Keeping one direction of a positive remainder for a well between two plateaus

(a) A particle on the line has H = −d²/dx² + V with V = −(1/4) tanh⁴x − (1/4) tanh³x + 4 tanh²x (ħ²/2m = 1). E₀ is its lowest energy. Compare V with a solvable potential, then improve that bound by the Cauchy–Schwarz inequality.
(b) As in (a), with V = −(1/4) tanh⁴x − (1/4) tanh³x + 12 tanh²x.

Bounds are rounded outwards (lower ones down, upper ones up). Percentages come from the rounded numbers as printed.

(a) Put t = tanh x ∈ (−1, 1), so that t′ = 1 − t² and V = −t⁴/4 − t³/4 + 4t², which tends to 4 on the left and 7/2 on the right.

With the Rosen–Morse potential V₀ = 15t²/4, H₀ has levels eₙ = 15/4 − (3/2 − n)² while 3/2 − n > 0, and a continuum from 15/4. It has φ = (sech x)^(3/2) at energy e₀ = 3/2 and a gap Δ = 2 above it. The remainder P = V − V₀ + 1/4 is nonnegative,
  V − V₀ + 1/4 = −t⁴/4 − t³/4 + t²/4 + 1/4 = (1 − t)[(t + 1/3)²(t/4 + 1/3) + 23/108] ≥ 0
and dropping it gives E₀ ≥ 3/2 − 1/4 = 5/4.

Keep instead P ≥ |Pφ⟩⟨Pφ|/⟨P⟩ and H₀ ≥ e₀ + Δ(1 − |φ⟩⟨φ|). Their sum exceeds e₀ by at least the lower eigenvalue δ of a 2 × 2 matrix on the span of φ and Pφ, with trace Δ + ⟨P²⟩/⟨P⟩ and determinant Δ⟨P⟩. Averaging over the normalized φ², (n + 3)⟨tⁿ⁺¹⟩ = n⟨tⁿ⁻¹⟩, so ⟨t²⟩ = 1/4, ⟨t³⟩ = 0, ⟨t⁴⟩ = 1/8, ⟨t⁵⟩ = 0, ⟨t⁶⟩ = 5/64, ⟨t⁷⟩ = 0 and ⟨t⁸⟩ = 7/128. Then
  ⟨P⟩ = ⟨−t⁴/4 − t³/4 + t²/4 + 1/4⟩ = −1/32 + 1/16 + 1/4 = 9/32
  ⟨P²⟩ = ⟨t⁸/16 + t⁷/8 − t⁶/16 − t⁵/8 − t⁴/16 − t³/8 + t²/8 + 1/16⟩ = 7/2048 − 5/1024 − 1/128 + 1/32 + 1/16 = 173/2048
  trace = 2 + (173/2048)/(9/32) = 1325/576 and determinant = 9/16
so E₀ ≥ 5/4 + δ = 5/4 + 1325/1152 − √((1325/1152)² − 9/16) > 1.5281. From above, φ itself gives E₀ ≤ 5/4 + 9/32 = 49/32 < 1.5313.

So 1.5281 ≤ E₀ ≤ 1.5313, a gap of 0.21% of the zero-point energy. Numerically (uncertified) E₀ ≈ 1.52896. On the same scale the lower bounds 1.2500 and 1.5281 miss it by 18% and 0.056%, and the upper by 0.15%. The projection recovers 99.7% of what dropping P lost.

(b) Put t = tanh x ∈ (−1, 1), so that t′ = 1 − t² and V = −t⁴/4 − t³/4 + 12t², which tends to 12 on the left and 23/2 on the right.

With the Rosen–Morse potential V₀ = 12t², H₀ has levels eₙ = 12 − (3 − n)² while 3 − n > 0, and a continuum from 12. It has φ = sech³x at energy e₀ = 3 and a gap Δ = 5 above it. The remainder P = V − V₀ + 1/2 is nonnegative,
  V − V₀ + 1/2 = −t⁴/4 − t³/4 + 1/2 = (1 − t)[(1/8)(t + 2)² + t²(t/4 + 3/8)] ≥ 0
and dropping it gives E₀ ≥ 3 − 1/2 = 5/2.

Averaging over the normalized φ², (n + 6)⟨tⁿ⁺¹⟩ = n⟨tⁿ⁻¹⟩, so ⟨t³⟩ = 0, ⟨t⁴⟩ = 1/21, ⟨t⁶⟩ = 5/231, ⟨t⁷⟩ = 0 and ⟨t⁸⟩ = 5/429. Then
  ⟨P⟩ = ⟨−t⁴/4 − t³/4 + 1/2⟩ = −1/84 + 1/2 = 41/84
  ⟨P²⟩ = ⟨t⁸/16 + t⁷/8 + t⁶/16 − t⁴/4 − t³/4 + 1/4⟩ = 5/6864 + 5/3696 − 1/84 + 1/4 = 2885/12012
  trace = 5 + (2885/12012)/(41/84) = 32200/5863 and determinant = 205/84
so E₀ ≥ 5/2 + δ = 5/2 + 16100/5863 − √((16100/5863)² − 205/84) > 2.98766. From above, φ itself gives E₀ ≤ 5/2 + 41/84 = 251/84 < 2.98810.

So 2.98766 ≤ E₀ ≤ 2.98810, a gap of 0.015% of the zero-point energy. Numerically (uncertified) E₀ ≈ 2.987771. On the same scale the lower bounds 2.50000 and 2.98766 miss it by 16% and 0.0037%, and the upper by 0.011%. The projection recovers 99.98% of what dropping P lost.